Rydberg blockade on a king's graph with vacancies (12 atoms), at detuning Δ = 3

12 atoms sit on a square grid of spacing 1 (dots are empty):
  1  2  3  4
  5  6  .  7
  .  8  9 10
  .  . 11 12
A radius of 1.6 blockades 24 pairs: 1–2, 1–5, 1–6, 2–3, 2–5, 2–6, 3–4, 3–6, 3–7, 4–7, 5–6, 5–8, 6–8, 6–9, 7–9, 7–10, 8–9, 8–11, 9–10, 9–11, 9–12, 10–11, 10–12, 11–12. No such pair may be doubly excited. In units of half the Rabi frequency, H = −Σ σˣᵢ − Δk on the allowed configurations, where k counts excited atoms and Δ = 3. Bound the lowest energy E₀.

Bounds, including those on Hψ/ψ, ⟨k⟩ and the cliques' levels, are rounded outwards (lower ones down, upper ones up). Widths come from the printed bounds.

Keeping the blockade only inside the cliques {1,2,5,6}, {3,4,7}, {8}, {9,10,11,12} enlarges the space, which can only lower the energy. Each clique is then a superatom whose drive grows as √size, with lowest level −(3 + √(9 + 4×4))/2 = −4, −(3 + √(9 + 4×3))/2 > −3.792 and −(3 + √(9 + 4×1))/2 > −3.303, so E₀ ≥ −2×4 − 3.792 − 3.303 = −15.095.

Off-diagonal elements are ≤ 0, so E₀ ≥ min Hψ/ψ for any ψ > 0 (Barta). The N(k) configurations with k excitations leave at most F(k) atoms free to be excited. Take ψ = 1.26ᵏ. Then Hψ/ψ (last column) is lowest for an excited set that leaves the most free:
k | N | such a set | its free atoms | F | −k/1.26 − 3k − 1.26F ≥
0 | 1 | {} | {1…12} | 12 | −15.12
1 | 12 | {4} | {1,2,5,6,8…12} | 9 | −15.14
2 | 42 | {1,3} | {8…12} | 5 | −13.89
3 | 45 | {1,8,12} | {3,4,7} | 3 | −15.17
4 | 8 | {1,3,8,10} | {} | 0 | −15.18
So this ψ gives E₀ ≥ −15.18. From above, ψ = 3.2ᵏ weights the rows by N×10.24ᵏ ≈ 1, 123, 4404, 48,318, 87,961. The unrounded weights give ⟨k⟩ ≥ 3.591, so E₀ ≤ −(3 + 2/3.2)⟨k⟩ ≤ −13.01.

Now let ψ be any function of k. Barta gives E₀ ≥ −15.02 if every ratio r(k) = ψ(k+1)/ψ(k) has F(k)r(k) ≤ 15.02 − 3k − k/r(k−1). Rounding each down:
  r(0) = 15.02/12 → 1.251
  r(1) = (15.02 − 3 − 1/1.251)/9 → 1.246
  r(2) = (15.02 − 6 − 2/1.246)/5 → 1.482
  r(3) = (15.02 − 9 − 3/1.482)/3 → 1.331
and finally 15.02 − 12 − 4/1.331 ≈ 0.015 ≥ 0. This is a tridiagonal eigenproblem with squared off-diagonals (k+1)F(k) = 12, 18, 15, 12. Rayleigh's upper bound replaces F(k) by its mean (k+1)N(k+1)/N(k), giving 12, 2²×42/12 ≈ 14.0, 3²×45/42 ≈ 9.64, 4²×8/45 ≈ 2.84.

Or each excited atom brings its own factor:
atoms | neighbours | factor | true occupation ≈
4 | 4: {3,7} | 1.26 | 0.48
1, 12 | 1: {2,5,6} | 1.65 | 0.64
2, 10 | 2: {1,3,5,6} | 1.65 | 0.23
3, 7 | 3: {2,4,6,7} | 1.26 | 0.18
5, 11 | 5: {1,2,6,8} | 0.43 | 0.001
8 | 8: {5,6,9,11} | 2.33 | 0.91
6, 9 | 6: {1,2,3,5,8,9} | 0.43 | 0.001
Of the 108 configurations, none is worse than the first of these three:
  {4,5,9} excited, none free: −9 − 1/1.26 − 2/0.43 ≥ −14.445
  {4,5,11} excited, none free: −9 − 1/1.26 − 2/0.43 ≥ −14.445
  {3,5,9} excited, none free: −9 − 1/1.26 − 2/0.43 ≥ −14.445
So E₀ ≥ −14.445, against −15.18 with one factor.

Barta's and Rayleigh's bounds, each optimized separately, with parameters counted after symmetry and widths relative to the 1.9823 that driving provably gains below −12:
  ψ(k), from the two tridiagonal eigenvalues (4 parameters): [−15.0110, −13.1599], 93%
  a factor per excited atom (7 parameters): [−14.4345, −13.9467], 25%
  × a function of k (10 parameters): [−14.3194, −13.9481], 19%
  × a factor per free atom (15 parameters): [−14.0392, −13.9807], 3.0%
  × pair factors at distance 2 in the blockade graph (24 parameters): [−14.0327, −13.9811], 2.6%
  eigenvector (all 108 configurations): [−13.9824, −13.9823]

Eigenvectors also give E₀ ≥ −13.1174 at Δ = 2.75 and −14.8623 at 3.25. By concavity in Δ, the ground state's ⟨k⟩ lies between 4(13.9823 − 13.1174) = 3.4596 and 4(14.8623 − 13.9823) = 3.52. So a measurement finds one of the 8 maximum independent sets with probability ≥ ⟨k⟩ − 3 ≥ 0.4596 (numerically 0.58).